Two qubits, and one mode with transverse coupling

With Pauli matrices X, Y, Z and an untruncated oscillator a, in units of a's quantum,
H = Z₁ + Z₂ + a†a + 0.6(X₁ − X₂)(a + a†).
Bound the ground energy E from below, by sums of squares and by constraints on the ground state's moments.

Bounds are rounded outwards (lower ones down, upper ones up). Gaps and percentages come from the printed numbers, unless stated otherwise.

H is real and commutes with Z₁Z₂(−1)^(a†a) and the relabelling (2 → 1, 1 → 2, a → −a). A Ritz state with up to 12 quanta gives E ≤ −2.3615983, which is S ≈ 0.362 below the uncoupled level at −2.000. Dropping the square A†A with A = 0.6(X₁ − X₂) + a leaves −0.72 + Z₁ + Z₂ + 0.72X₁X₂, so E ≥ −2.8457, a gap of 1.3 S.

Any other squares A†A may be dropped too, if what remains acts on the qubits alone. Letting A combine a, a† and qubit operators of the same symmetry gives −2.4060, closing 91% of that gap. Further terms in A, the best pair first, with the runners-up in brackets:
X₁X₂a and X₁X₂a†: −2.3646, 99% closed (in their place, the pair with Z₁Z₂a would reach about −2.3764 and that with Y₁Y₂a −2.3824).
Y₁Y₂a and Y₁Y₂a†: −2.36206, 99.9% closed (in their place, the pair with Z₁Z₂a would reach about −2.36206 and that with (Z₁a + Z₂a) −2.36454).

Pruned and rounded, such a certificate is H = R + Σ Qᵢⱼvᵢ†vⱼ, with Q positive semidefinite and given by its lower triangle:
v = (X₁ − X₂, X₁Z₂ − Z₁X₂, i(Y₁Z₂ − Z₁Y₂), a, a†, X₁X₂a, X₁X₂a†),
Q = [0.38; 0.289, 0.262; −0.031, −0.039, 0.009; 0.243, 0.14, −0.003, 0.332; −0.17, −0.14, 0.018, −0.119, 0.083; −0.314, −0.206, 0.013, −0.11, 0.11, 0.414; −0.213, −0.206, 0.034, −0.11, 0.11, 0.119, 0.171].
Expanding reproduces H's terms with oscillators, here up to adjoints and relabelling:
X₁a: 0.243 − 0.17 + 0.314 + 0.213 = 0.6
a†a: 0.332 + 0.083 + 0.414 + 0.171 = 1
iY₁a: 0.206 − 0.206 = 0
X₁Z₂a: 0.14 − 0.14 = 0
iY₁Z₂a: 0.003 + 0.018 + 0.013 − 0.034 = 0
a²: −0.119 + 0.119 = 0
X₁X₂a²: −0.11 + 0.11 = 0
X₁X₂a†a: −2·0.11 + 2·0.11 = 0
What remains is R = −1.556 + 0.344(Z₁ + Z₂) + 0.558X₁X₂ + 0.4Y₁Y₂ − 0.124Z₁Z₂, whose lowest eigenvalue gives E ≥ −2.39. This short version closes 94% of the first gap.

Allowing every A that is linear in the oscillator is the same as minimizing ⟨H⟩ over moments of degree 2 with all ⟨A†A⟩ ≥ 0, and gives −2.36202. An eigenstate also has ⟨[H, O]⟩ = 0, which that optimum violates. For example, with shares from unrounded bounds:
[H, X₁a] = −0.6 + 0.6X₁X₂ − X₁a + 2iY₁a has the mean 0.0025. Imposed alone, it closes 1.5% of what is left.
[H, iY₁Z₂a] = −0.6(Y₁Y₂ + Z₁Z₂) + 2X₁Z₂a − iY₁Z₂a − 1.2(Y₁Y₂a² + Y₁Y₂a†a + Z₁Z₂a² + Z₁Z₂a†a) has the mean 0.0025. Imposed alone, it closes under 1% of what is left.
[H, X₁X₂a²] = 1.2(X₁a − X₂a) − 2X₁X₂a² + 2i(X₁Y₂a² + Y₁X₂a²) has the mean −0.0012. Imposed alone, it closes under 1% of what is left.
A ground state has ⟨O†[H, O]⟩ ≥ 0 as well, since O cannot lower its energy. One case limits the fourth moment:
O = a²: ⟨1.2(X₁a†²a − X₂a†²a) + 2a†²a²⟩ ≤ 0.

In the table O runs over the products whose commutator fits the degree, and ⟨Oᵢ†[H, Oⱼ]⟩ is a positive matrix. A row keeps the bound from a subset of its constraints if that came out higher.
constraints | moments | lower bound | gap/S | time
degree 2: squares | 19 | −2.36202 | 0.0012 | 8 ms
and [H, O] | 19 | −2.36171 | 3.1e-4 | 10 ms
and O†[H, O] | 19 | −2.36171 | 3.1e-4 | 30 ms
degree 4: squares alone | 44 | −2.36202 | 0.0012 | 20 ms
and O†[H, O] for O = a² | 44 | −2.361646 | 1.3e-4 | 20 ms
and [H, O] | 44 | −2.361614 | 4.3e-5 | 20 ms
and O†[H, O] | 44 | −2.3615998* | 4.1e-6 | 80 ms
*Proved, but the solver was too inaccurate to tell whether these constraints give more.
Squares of degree 4 alone gain nothing, as their quartic terms cannot cancel. The solver's residuals are bounded with the ground state's ‖aᵏψ‖ ≤ 1.2ᵏ, which follows from taking those powers for O. Maximizing ⟨H⟩ under the last row's constraints gives E ≤ −2.3615971 with no trial state.

With ⟨H⟩ held below the Ritz bound, the sixth row encloses these moments of the equal mixture of ground states:
moment | first row's optimum (uncertified) | proved
⟨Z₁⟩ | −0.812 | [−0.8121, −0.8118]
⟨X₁a⟩ | −0.469 | [−0.4677, −0.4671]
⟨a²⟩ | 0.562 | [0.5605, 0.5612]
⟨a†a⟩ | 0.386 | [0.3837, 0.3845]